Weighted clusters for the spin-1 bilinear-biquadratic model on the star lattice, J = (1, 1), b = −0.5

Spins 1 sit on the infinite star lattice (3.12²). Its 2D cell has six sites (A1 to A6), and A6(0,−1) is A6 shifted by (0,−1) cells. Each cell's nine bonds form two symmetry classes:
class 1, J₁ = 1: A1–A2, A1–A3, A2–A3, A4–A5, A4–A6, A5–A6 (making triangles)
class 2, J₂ = 1: A1–A6(0,−1), A2–A4, A3–A5(−1,0) (making dimers)
H = Σ J [Sᵢ·Sⱼ + b (Sᵢ·Sⱼ)²] counts each bond once, with b = −0.5 and ħ = 1. Bound the ground-state energy per site, e.

Bounds are rounded outwards (lower ones down, upper ones up). Gaps and percentages come from the printed numbers.

Let c₁, c₂ be the means of ⟨S·S⟩ over each class and q₁, q₂ those of ⟨(S·S)²⟩ over each class. Then e = c₁ + 0.5 c₂ − 0.5 q₁ − 0.25 q₂. One bond has S·S = −2, −1, 1 at total spin 0, 1, 2, with levels −4, −1.5, 0.5. Term by term, e ≥ −(3/2) × 4 = −6.0000.

Any state bounds e from above. These repeat a unit along the given cell vectors, perhaps with commuting or disjoint gates on top, so that interval arithmetic can evaluate them on the infinite lattice.
optimized unit | repeated by | e ≤
six unentangled spins | (1,0) (0,1) | −2.2903
two 9-site clusters | (1,1) (1,−2) | −2.7890
two 9-site clusters joined by four 3-site and one 2-site gate | (1,1) (1,−2) | −2.9500

For Anderson's cluster bound, spread one cell's total couplings, 6 for c₁, 3 for c₂, −3 for q₁ and −1.5 for q₂, over the matching terms in a cluster, to make an operator W. Averaged over its symmetry copies, ⟨W⟩ = 6e in the ground state, so e ≥ λ/6 for its lowest eigenvalue λ. The weights can be tuned, and other terms added with weights that cancel over equivalent places, since neither changes that average. These are six of 25 clusters tried with tuned weights, each the best trade-off of bound and simplicity in its size range, except V, picked as a weaker contrast:
I, A1 with its three neighbours: A1, A6(0,−1), A2, A3
II, A1 with two of its three neighbours and two further sites: A1, A2, A3, A4, A5(−1,0)
III, a class-2 bond with its four neighbours and one further site: A1, A6(0,−1), A3, A2, A4(0,−1), A5(0,−1), A4
IV, A1 with its three neighbours and four further sites: A1, A6(0,−1), A2, A3, A4(0,−1), A5(0,−1), A4, A5(−1,0)
V, a class-1 bond with two of its three neighbours and four further sites: A1, A2, A4, A6(0,−1), A6, A4(0,−1), A1(0,1), A2(0,−1)
VI, A1 with its three neighbours and six further sites: A1, A6(0,−1), A2, A3, A4, A5(−1,0), A5, A4(−1,0), A6, A6(−1,0)

The table has certified lower bounds on e, with the number of free weights in brackets. The gap is from a row's best bound to the best trial state's energy, relative to 1.9500, that state's depth below the infinite-temperature energy −1.
cluster | sites | bonds by class | equal weights | tuned weights | added pair terms | added four-site terms | gap | seconds
I | 4 | 3+1 | −3.8043 | −3.2548 (2) | none free | none free | 16% | 0.1
II | 5 | 3+2 | −3.3049 | −3.2511 (2) | −3.2491 (4) | −3.2491 (5) | 15% | 0.3
III | 7 | 6+2 | −3.4407 | −3.1664 (12) | −3.1398 (26) | −3.1374 (60) | 9.6% | 3
IV | 8 | 6+3 | −3.4253 | −3.1379 (8) | −3.1216 (16) | −3.1175 (39) | 8.6% | 6
V | 8 | 3+4 | −4.4861 | −4.4643 (4) | −4.4643 (12) | −4.4643 (30) | 78% | 1
VI | 10 | 9+3 | −3.5128 | −3.1138 (10) | −3.1110 (28) | not run | 8.3% | 45
On VI, tuned weights close 71% of the gap from −3.5128 and added pair terms 0.50%. The 7 sites of III beat the 8 of V by 1.3269.

Number the sites of VI from 1 to 10. Each row's terms share its weight evenly.
for | terms | equal weight | mean in a ground state of that W | tuned weight
c₁ | 1–3, 1–4 | 4/3 | −0.352 | 2.3
c₁ | 3–4 | 2/3 | −0.359 | 1.2
c₁ | 5–7, 6–8 | 4/3 | −0.019 | 0.91
c₁ | 5–9, 6–10 | 4/3 | −0.019 | 0.9
c₁ | 7–9, 8–10 | 4/3 | −1.961 | 0.69
c₂ | 1–2 | 1 | −1.933 | 0.52
c₂ | 3–5, 4–6 | 2 | −1.897 | 2.48
q₁ | 1–3, 1–4 | −2/3 | 1.603 | −0.98
q₁ | 3–4 | −1/3 | 1.609 | −0.77
q₁ | 5–7, 6–8 | −2/3 | 1.518 | −0.69
q₁ | 5–9, 6–10 | −2/3 | 1.518 | −0.7
q₁ | 7–9, 8–10 | −2/3 | 3.961 | 0.14
q₂ | 1–2 | −0.5 | 3.829 | −0.01
q₂ | 3–5, 4–6 | −1 | 3.792 | −1.49
Equal weights let c₁ be −1.961 on 7–9 but −0.019 on the equivalent 5–9. Tuning gives these two terms the weights 0.35 and 0.45, and both means become −0.542 in a mixture of the tuned W's lowest states. For total Sᶻ = 0, 1, 2, 3, 4, W's lowest levels are −18.6911, −18.6911, −18.6911, −18.6059, −18.4375, and no other sector goes below the least of them. With these rounded weights, interval Cholesky factorization proves W ≥ −18.6911, so e ≥ −3.1152. The table's −3.1138 comes from a separate certificate, with the weights tuned to seven decimals.

The best lower bound is the table's entry for VI with added pair terms, whose certificate isn't printed. So −3.1110 ≤ e ≤ −2.9500, which is 0.6597 to 0.8207 below the unentangled state's −2.2903. Diagonalizing 12 sites with periods (1,0) (1,−2) gives an uncertified −3.1408, which the lower bound rules out for the infinite lattice.
uncertified mean | optimum of cluster VI | best trial state | difference × coefficient in e
c₁ | −0.5423 | −0.4793 | 0.0630
c₂ | −1.6220 | −1.5971 | 0.0125
q₁ | 1.8964 | 1.7792 | 0.0586
q₂ | 3.2378 | 3.1303 | 0.0269
The last column adds up to 0.1610, which is cluster VI's gap.

Retuning cluster IV, without added terms, at other values of b gives these bounds, beside its uncertified means:
b | e ≥ | c₁ | c₂ | q₁ | q₂
−1.1 | −5.3188 | −0.56 | −1.38 | 2.15 | 3.10
−0.9 | −4.5821 | −0.55 | −1.46 | 2.09 | 3.15
−0.7 | −3.8538 | −0.55 | −1.54 | 2.01 | 3.21
−0.3 | −2.4411 | −0.58 | −1.67 | 1.81 | 3.22
−0.1 | −1.7739 | −0.63 | −1.64 | 1.70 | 3.08
0.3 | −0.6913 | −0.89 | −0.87 | 1.21 | 1.79
Used as a trial state at another b, the original ground state has energy e + (q₁ + 0.5 q₂)(b + 0.5), which can't be below that row's bound. Since e ≤ −2.9500, b = −0.1 gives q₁ + 0.5 q₂ ≥ (−1.7739 + 2.9500)/0.4 ≥ 2.940 and b = −1.1 gives q₁ + 0.5 q₂ ≤ (−5.3188 + 2.9500)/(−0.6) ≤ 3.948.